Ground-state bootstrap of a soft mode with three components

On the whole of ℝ³, with ħ = 1, H = ½(p_x² + p_y² + p_z²) + V and
  V = 0.5(x² + y² + z²) − 0.1(x² + y² + z²)² + 3(x²y² + x²z² + y²z²) + 0.5(x² + y² + z²)³.
Bound the ground energy E₀ on both sides.

Bounds, including derived ones, are rounded outwards (lower ones down, upper ones up). Widths and growth factors come from the printed numbers, and keep two significant digits.

Expanded, V = 0.5x⁶ + 1.5x⁴y² + 1.5x⁴z² + 1.5x²y⁴ + 3x²y²z² + 1.5x²z⁴ + 0.5y⁶ + 1.5y⁴z² + 1.5y²z⁴ + 0.5z⁶ − 0.1x⁴ + 2.8x²y² + 2.8x²z² − 0.1y⁴ + 2.8y²z² − 0.1z⁴ + 0.5x² + 0.5y² + 0.5z². The ground state is invariant under z → −z, y → −y, x → −x, (y, z) → (z, y) and (x, y) → (y, x). The partial derivatives of V are
  V_x = 3x⁵ + 6x³y² + 6x³z² + 3xy⁴ + 6xy²z² + 3xz⁴ − 0.4x³ + 5.6xy² + 5.6xz² + x
  V_y = 3x⁴y + 6x²y³ + 6x²yz² + 3y⁵ + 6y³z² + 3yz⁴ + 5.6x²y − 0.4y³ + 5.6yz² + y
  V_z = 3x⁴z + 6x²y²z + 6x²z³ + 3y⁴z + 6y²z³ + 3z⁵ + 5.6x²z + 5.6y²z − 0.4z³ + z
Stationarity, ⟨[H, O]⟩ = 0, gives
  O = xp_x: ⟨p_x²⟩ = 3⟨x⁶⟩ + 6⟨x⁴y²⟩ + 6⟨x⁴z²⟩ + 3⟨x²y⁴⟩ + 6⟨x²y²z²⟩ + 3⟨x²z⁴⟩ − 0.4⟨x⁴⟩ + 5.6⟨x²y²⟩ + 5.6⟨x²z²⟩ + ⟨x²⟩
So E₀ = ⟨ε⟩, with ε = 2x⁶ + 6x⁴y² + 6x⁴z² + 6x²y⁴ + 12x²y²z² + 6x²z⁴ + 2y⁶ + 6y⁴z² + 6y²z⁴ + 2z⁶ − 0.3x⁴ + 8.4x²y² + 8.4x²z² − 0.3y⁴ + 8.4y²z² − 0.3z⁴ + x² + y² + z².

Every state has ⟨O†O⟩ ≥ 0, and the ground state also has ⟨O†[H, O]⟩ ≥ 0, as O cannot lower its energy. For O = ∂_x + W, with a polynomial W, these are ⟨P⟩ ≥ 0 and ⟨N⟩ ≥ 0, where
  P = xV_x + W² − W_x, N = ½V_xx − 2WV_x + 0.5|∇W|², and likewise in the other variables.

From below:
  O = ∂_x + 1.84x + 0.348x³ + 0.975xy² + 0.975xz²: P₁ = 3.121104x⁶ + 6.6786x⁴y² + 6.6786x⁴z² + 3.950625x²y⁴ + 7.90125x²y²z² + 3.950625x²z⁴ + 0.88064x⁴ + 9.188x²y² + 9.188x²z² + 3.3416x² − 0.975y² − 0.975z² − 1.84
  O = ∂_y + 1.84y + 0.975x²y + 0.348y³ + 0.975yz²: P₂ = 3.950625x⁴y² + 6.6786x²y⁴ + 7.90125x²y²z² + 3.121104y⁶ + 6.6786y⁴z² + 3.950625y²z⁴ + 9.188x²y² + 0.88064y⁴ + 9.188y²z² − 0.975x² + 3.3416y² − 0.975z² − 1.84
  O = ∂_z + 1.84z + 0.975x²z + 0.975y²z + 0.348z³: P₃ = 3.950625x⁴z² + 7.90125x²y²z² + 6.6786x²z⁴ + 3.950625y⁴z² + 6.6786y²z⁴ + 3.121104z⁶ + 9.188x²z² + 9.188y²z² + 0.88064z⁴ − 0.975x² − 0.975y² + 3.3416z² − 1.84
  ε − 0.5P₁ − 0.5P₂ − 0.5P₃ = 0.439448x⁶ + 0.6853875x⁴y² + 0.6853875x⁴z² + 0.6853875x²y⁴ + 0.148125x²y²z² + 0.6853875x²z⁴ + 0.439448y⁶ + 0.6853875y⁴z² + 0.6853875y²z⁴ + 0.439448z⁶ − 0.74032x⁴ − 0.788x²y² − 0.788x²z² − 0.74032y⁴ − 0.788y²z² − 0.74032z⁴ + 0.3042x² + 0.3042y² + 0.3042z² + 2.76
This equals 2.745 + Σ vᵀGv, where the positive pivots of G's Gaussian elimination show that it is a sum of squares:
  v = (z², y², x², 1), G = [0.01088, 0.007, 0.007, −0.0102; 0.007, 0.01088, 0.007, −0.0102; 0.007, 0.007, 0.01088, −0.0102; −0.0102, −0.0102, −0.0102, 0.015], pivots ≈ 0.011, 0.0064, 0.0054, 0.0025
  v = (xz², xy², x³, x), G = [0.2259875, 0.0246825, 0.22964375, −0.2005; 0.0246825, 0.2259875, 0.22964375, −0.2005; 0.22964375, 0.22964375, 0.439448, −0.3756; −0.2005, −0.2005, −0.3756, 0.3246], pivots ≈ 0.23, 0.22, 0.019, 2.3×10⁻⁴
  v = (yz², y³, x²y, y), G = [0.2259875, 0.22964375, 0.02469, −0.2005; 0.22964375, 0.439448, 0.2297, −0.3756; 0.02469, 0.2297, 0.2261, −0.2005; −0.2005, −0.3756, −0.2005, 0.3246], pivots ≈ 0.23, 0.21, 0.020, 2.7×10⁻⁴
  v = (z³, y²z, x²z, z), G = [0.439448, 0.2297, 0.2297, −0.3756; 0.2297, 0.2261, 0.02469, −0.2005; 0.2297, 0.02469, 0.2261, −0.2005; −0.3756, −0.2005, −0.2005, 0.3246], pivots ≈ 0.44, 0.11, 0.020, 3.0×10⁻⁴
Hence E₀ ≥ 2.745.

From above:
  O = ∂_x + 3.9x: N₄ = −23.4x⁶ − 46.8x⁴y² − 46.8x⁴z² − 23.4x²y⁴ − 46.8x²y²z² − 23.4x²z⁴ + 10.62x⁴ − 34.68x²y² − 34.68x²z² + 1.5y⁴ + 3y²z² + 1.5z⁴ − 8.4x² + 2.8y² + 2.8z² + 8.105
  O = ∂_y + 3.9y: N₅ = −23.4x⁴y² − 46.8x²y⁴ − 46.8x²y²z² − 23.4y⁶ − 46.8y⁴z² − 23.4y²z⁴ + 1.5x⁴ − 34.68x²y² + 3x²z² + 10.62y⁴ − 34.68y²z² + 1.5z⁴ + 2.8x² − 8.4y² + 2.8z² + 8.105
  O = ∂_z + 3.9z: N₆ = −23.4x⁴z² − 46.8x²y²z² − 46.8x²z⁴ − 23.4y⁴z² − 46.8y²z⁴ − 23.4z⁶ + 1.5x⁴ + 3x²y² − 34.68x²z² + 1.5y⁴ − 34.68y²z² + 10.62z⁴ + 2.8x² + 2.8y² − 8.4z² + 8.105
  −ε − 0.13N₄ − 0.13N₅ − 0.13N₆ = 1.042x⁶ + 3.126x⁴y² + 3.126x⁴z² + 3.126x²y⁴ + 6.252x²y²z² + 3.126x²z⁴ + 1.042y⁶ + 3.126y⁴z² + 3.126y²z⁴ + 1.042z⁶ − 1.4706x⁴ + 0.2268x²y² + 0.2268x²z² − 1.4706y⁴ + 0.2268y²z² − 1.4706z⁴ − 0.636x² − 0.636y² − 0.636z² − 3.16095
This equals −4.3 + Σ vᵀGv:
  v = (z², y², x², 1), G = [0.8694, 0.8674, 0.8674, −0.978; 0.8674, 0.8694, 0.8674, −0.978; 0.8674, 0.8674, 0.8694, −0.978; −0.978, −0.978, −0.978, 1.13905], pivots ≈ 0.87, 0.0040, 0.0030, 0.037
  v = (xz², xy², x³, x), G = [2.466, 1.046, 0.328, −0.377; 1.046, 2.466, 0.328, −0.377; 0.328, 0.328, 1.042, −1.17; −0.377, −0.377, −1.17, 1.32], pivots ≈ 2.5, 2.0, 0.98, 0.0062
  v = (yz², y³, x²y, y), G = [2.466, 0.328, 1.04, −0.377; 0.328, 1.042, 0.33, −1.17; 1.04, 0.33, 2.47, −0.377; −0.377, −1.17, −0.377, 1.32], pivots ≈ 2.5, 1.0, 2.0, 0.0062
  v = (z³, y²z, x²z, z), G = [1.042, 0.33, 0.33, −1.17; 0.33, 2.47, 1.04, −0.377; 0.33, 1.04, 2.47, −0.377; −1.17, −0.377, −0.377, 1.32], pivots ≈ 1.0, 2.4, 2.0, 0.0063
Hence E₀ ≤ 4.3.

Give weight 1 to x, y and z and weight 3 to each momentum. Both conditions, for all O up to a total weight, and stationarity, for products of two such O, form a semidefinite program in the moments. Its least and greatest ⟨H⟩ bound E₀, and its duals are checked exactly. The width between the bounds is relative to the zero-point energy, E₀ − min V ≈ 2.82.

constraints | free moments | lower | upper | width | seconds
⟨V⟩ with position moments only | 6 | −0.0001 | none | — | 0.03
weight 3, without ⟨O†[H, O]⟩ ≥ 0 | 6 | 2.754 | none | — | 0.06
weight 3 (23 operators) | 8 | 2.754 | 3.63 | 0.31 | 0.07
weight 4 (47 operators) | 16 | 2.798 | 2.838 | 0.014 | 0.2
weight 5 (86 operators) | 26 | 2.82121 | 2.8233 | 7.4×10⁻⁴ | 0.3
weight 6 (150 operators) | 40 | 2.822142 | 2.822211 | 2.4×10⁻⁵ | 0.6
weight 7 (249 operators) | 61 | 2.82216837 | 2.82216855 | 6.4×10⁻⁸ | 2

Trial states give E₀ ≤ 2.867 (Hartree product) and E₀ ≤ 2.82216847 (24 oscillator states a variable). The bootstrap's upper bound passes the first at weight 4.

With constraints left out at weight 5, each bound's distance from the opposite end of the best interval, [2.82216837, 2.82216847], grows by the factor in brackets:

restriction | lower | upper
momenta appear in no product | 2.8163 (×6.1) | 3.33 (×450)
no O above weight 3 mixes three variables | 2.82120 (×1.0) | 2.8249 (×2.4)
⟨O†O⟩ only without momenta | 2.04 (×820) | 3.00 (×160)
⟨O†[H, O]⟩ ≥ 0 only to weight 4, stationarity kept | 2.82121 (×1.0) | 2.8314 (×8.2)
⟨O†O⟩ only to weight 4 | 2.802 (×21) | 2.837 (×13)

The same constraints bound other means. The further columns are uncertified.

mean of | certified at weight 5 | a loose optimum at weight 3, without ⟨O†[H, O]⟩ ≥ 0 | Hartree product state
x² | [0.20258, 0.20312] | 0.2071 | 0.20
x²y² | [0.03649, 0.03674] | 0.037 | 0.038
x⁴ | [0.11639, 0.11715] | 0.1346 | 0.11
p_x² | [1.2635, 1.2648] | 1.23 | 1.29

The loose optimum has ⟨x⁴⟩/⟨x²⟩² = 3.14, while the true ratio is in [2.821, 2.855]. The covariance of x² and y² is in [−0.00477, −0.00429], so they are anticorrelated. O = x − 0.06x³ − 0.13xy² − 0.13xz² has zero mean, ⟨O[H, O]⟩ ≤ 0.4196 and ⟨O²⟩ ≥ 0.1713, so E₁ − E₀ ≤ 2.450 (diagonalization gives 2.445).